A ground-state bootstrap for a spin-½ chain with XXX, YYZ, ZYY and YY terms

Each site n ∈ ℤ has a spin ½, with Pauli matrices Xₙ, Yₙ, Zₙ, and

H = Σₙ [XₙXₙ₊₁Xₙ₊₂ + YₙYₙ₊₁Zₙ₊₂ + ZₙYₙ₊₁Yₙ₊₂ − YₙYₙ₊₁].

Without a trial state, bound ⟨Xₙ⟩ and the energy per site, e, in every translation-invariant ground state.

Bounds are rounded outwards (lower ones down, upper ones up). Widths and percentages come from the printed bounds.

A ground state is stationary and no local operator A can lower its energy, so ⟨[H, A]⟩ = 0 and ⟨A†[H, A]⟩ ≥ 0. Here

[H, Xₙ] = 2i(Yₙ₋₁Zₙ + ZₙYₙ₊₁ + Yₙ₋₂Yₙ₋₁Yₙ − Zₙ₋₂Yₙ₋₁Zₙ − Yₙ₋₁ZₙZₙ₊₁ − Zₙ₋₁ZₙYₙ₊₁ + YₙYₙ₊₁Yₙ₊₂ − ZₙYₙ₊₁Zₙ₊₂),
[H, Yₙ] = 2i(Xₙ₋₂Xₙ₋₁Zₙ − Yₙ₋₂Yₙ₋₁Xₙ + Xₙ₋₁ZₙXₙ₊₁ − XₙYₙ₊₁Yₙ₊₂ + ZₙXₙ₊₁Xₙ₊₂),
[H, Zₙ] = 2i(−Yₙ₋₁Xₙ − XₙYₙ₊₁ − Xₙ₋₂Xₙ₋₁Yₙ + Zₙ₋₂Yₙ₋₁Xₙ − Xₙ₋₁YₙXₙ₊₁ + Yₙ₋₁XₙZₙ₊₁ + Zₙ₋₁XₙYₙ₊₁ + XₙYₙ₊₁Zₙ₊₂ − YₙXₙ₊₁Xₙ₊₂).

A semidefinite program over locally translation-invariant density matrices on four spins gives only ⟨Xₙ⟩ ≥ −1. Each line adds one equation, or the real part of one inequality, rescaled and with its strings translated to the origin. It was picked for its gain and brevity, from up to 12 violated ones tried at that step. Its value at the previous optimum and the program's new bound follow. Any last steps that gained almost nothing are left out.
- A = Z₁Y₂: ⟨X₁ − Z₁X₂ − X₁Z₃ + Y₁X₂Y₃ + X₁X₂Y₃Y₄ + Z₁X₂Y₃Y₄ − Z₁Y₂X₃Y₄ − Z₁Z₂X₃X₄⟩ = 0 (was −1.00), and now ⟨Xₙ⟩ ≥ −0.927.
- A = Y₁: ⟨X₁X₂Z₃ − X₁Y₂Y₃ + X₁Z₂X₃ − Y₁Y₂X₃ + Z₁X₂X₃⟩ = 0 (was 0.97), and now ⟨Xₙ⟩ ≥ −0.862.
- A = Y₁Z₂: ⟨X₁ − X₁Z₂ − Z₁X₃ + Y₁X₂Y₃ − X₁X₂Z₃Z₄ − Y₁X₂Y₃Z₄ + Y₁Y₂X₃X₄ + Y₁Y₂X₃Z₄⟩ = 0 (was −1.02), and now ⟨Xₙ⟩ ≥ −0.810.

Starting afresh from ⟨Xₙ⟩ ≤ 1:
- A = 2Y₂ − iX₁Z₂: ⟨8X₁ − 2Y₁Y₂ + 15X₁X₂X₃ + 7Y₁Y₂Z₃ + 4Y₁Z₂Y₃ + 5Z₁Y₂Y₃ + 4X₁X₃X₄⟩ ≤ 0 (was 27.00), and now ⟨Xₙ⟩ ≤ 0.614.
- A = Y₁Z₂: ⟨X₁ − X₁Z₂ − Z₁X₃ + Y₁X₂Y₃ − X₁X₂Z₃Z₄ − Y₁X₂Y₃Z₄ + Y₁Y₂X₃X₄ + Y₁Y₂X₃Z₄⟩ = 0 (was 1.15), and now ⟨Xₙ⟩ ≤ 0.606.
- A = Y₁X₂: ⟨Z₁ + X₁Z₂ − Z₁Z₂ + Y₁Y₃ + Z₁X₃ − Z₁Z₃ + Y₁Z₂Y₃ + X₁X₂Z₃X₄ − Y₁Y₂X₃X₄ + Y₁Y₂Y₃Y₄ − Y₁Z₂Y₃Z₄⟩ = 0 (was 1.28), and now ⟨Xₙ⟩ ≤ 0.594.
- A = Z₁Y₂: ⟨X₁ − Z₁X₂ − X₁Z₃ + Y₁X₂Y₃ + X₁X₂Y₃Y₄ + Z₁X₂Y₃Y₄ − Z₁Y₂X₃Y₄ − Z₁Z₂X₃X₄⟩ = 0 (was 0.26), and now ⟨Xₙ⟩ ≤ 0.591.

Starting afresh from e ≤ 2.087:
- A = Z₂ + 2iY₁X₂: ⟨8Z₁ + 10Y₁Y₂ − 4Y₁Y₃ − 15X₁X₂X₃ − 4X₁Z₂Z₃ − 18Y₁Y₂Z₃ − 10Z₁Y₂Y₃ − 4Z₁Z₂X₃ + 4Y₁Y₃Z₄⟩ ≥ 4 (was −32.05), and now e ≤ 0.435.
- A = X₁Z₂ + 3Z₁X₂: ⟨10Y₁Y₂ + 6Y₁Y₃ − 15X₁X₂X₃ + 3X₁Z₂Z₃ − 6Y₁Y₂Z₃ − 14Z₁Y₂Y₃ + 3Z₁Z₂X₃ − 3Z₁Y₂Y₄ − 3Y₁Y₃Z₄⟩ ≥ 0 (was −9.55), and now e ≤ 0.246.
- A = X₁X₂ + Z₁Z₂: ⟨2Y₁Y₂ − 2Y₁Y₃ − X₁X₂X₃ − 2Y₁Y₂Z₃ − 2Z₁Y₂Y₃ + Z₁Y₂Y₄ + Y₁Y₃Z₄⟩ ≥ 0 (was −2.02), and now e ≤ 0.098.

The state may be averaged over complex conjugation and over the Pauli strings that commute with H, which settles many equations. With the remaining ones that fit the window (for single strings A within it), and the inequalities of all A on k adjacent spins, the bounds are as follows. Widths are those of e, relative to the estimate |e| ≈ 1.82723 from the trial state below.

spins | k | equations | ⟨Xₙ⟩ | e | width / |e| | time
3 | 1 | 1 | −1 to 0.619 | −2.528 to 0.001 | 138% | 0.07 s
4 | 2 | 5 | −0.810 to 0.531 | −2.253 to 0.001 | 123% | 0.1 s
5 | 3 | 22 | −0.635 to 0.326 | −1.9238 to −0.592 | 73% | 2 s
6 | 3 | 92 | −0.577 to 0.286 | −1.897 to −0.635 | 69% | 23 s

A matrix-product state of bond dimension 32 has ⟨Xₙ⟩ = 0.1150 and proves e ≤ −1.82723. On five spins:

conditions | ⟨Xₙ⟩
equations only | −0.669 to 0.641
equations, k = 1 | −0.669 to 0.533
equations, k = 2 | −0.669 to 0.465
equations, k = 3 | −0.635 to 0.326
e ≤ −1.82723 only | −0.551 to 0.257
equations, k = 3, e ≤ −1.82723 | −0.394 to 0.207

On five spins positivity alone gives e ≥ −1.9303, and commutators raise that to −1.9238, closing about 6% of its gap to −1.82723. Without a trial state, the best bounds are −0.577 ≤ ⟨Xₙ⟩ ≤ 0.286 and −1.897 ≤ e ≤ −0.635. They come from the first table's row for six spins. The programs' certificates are not printed.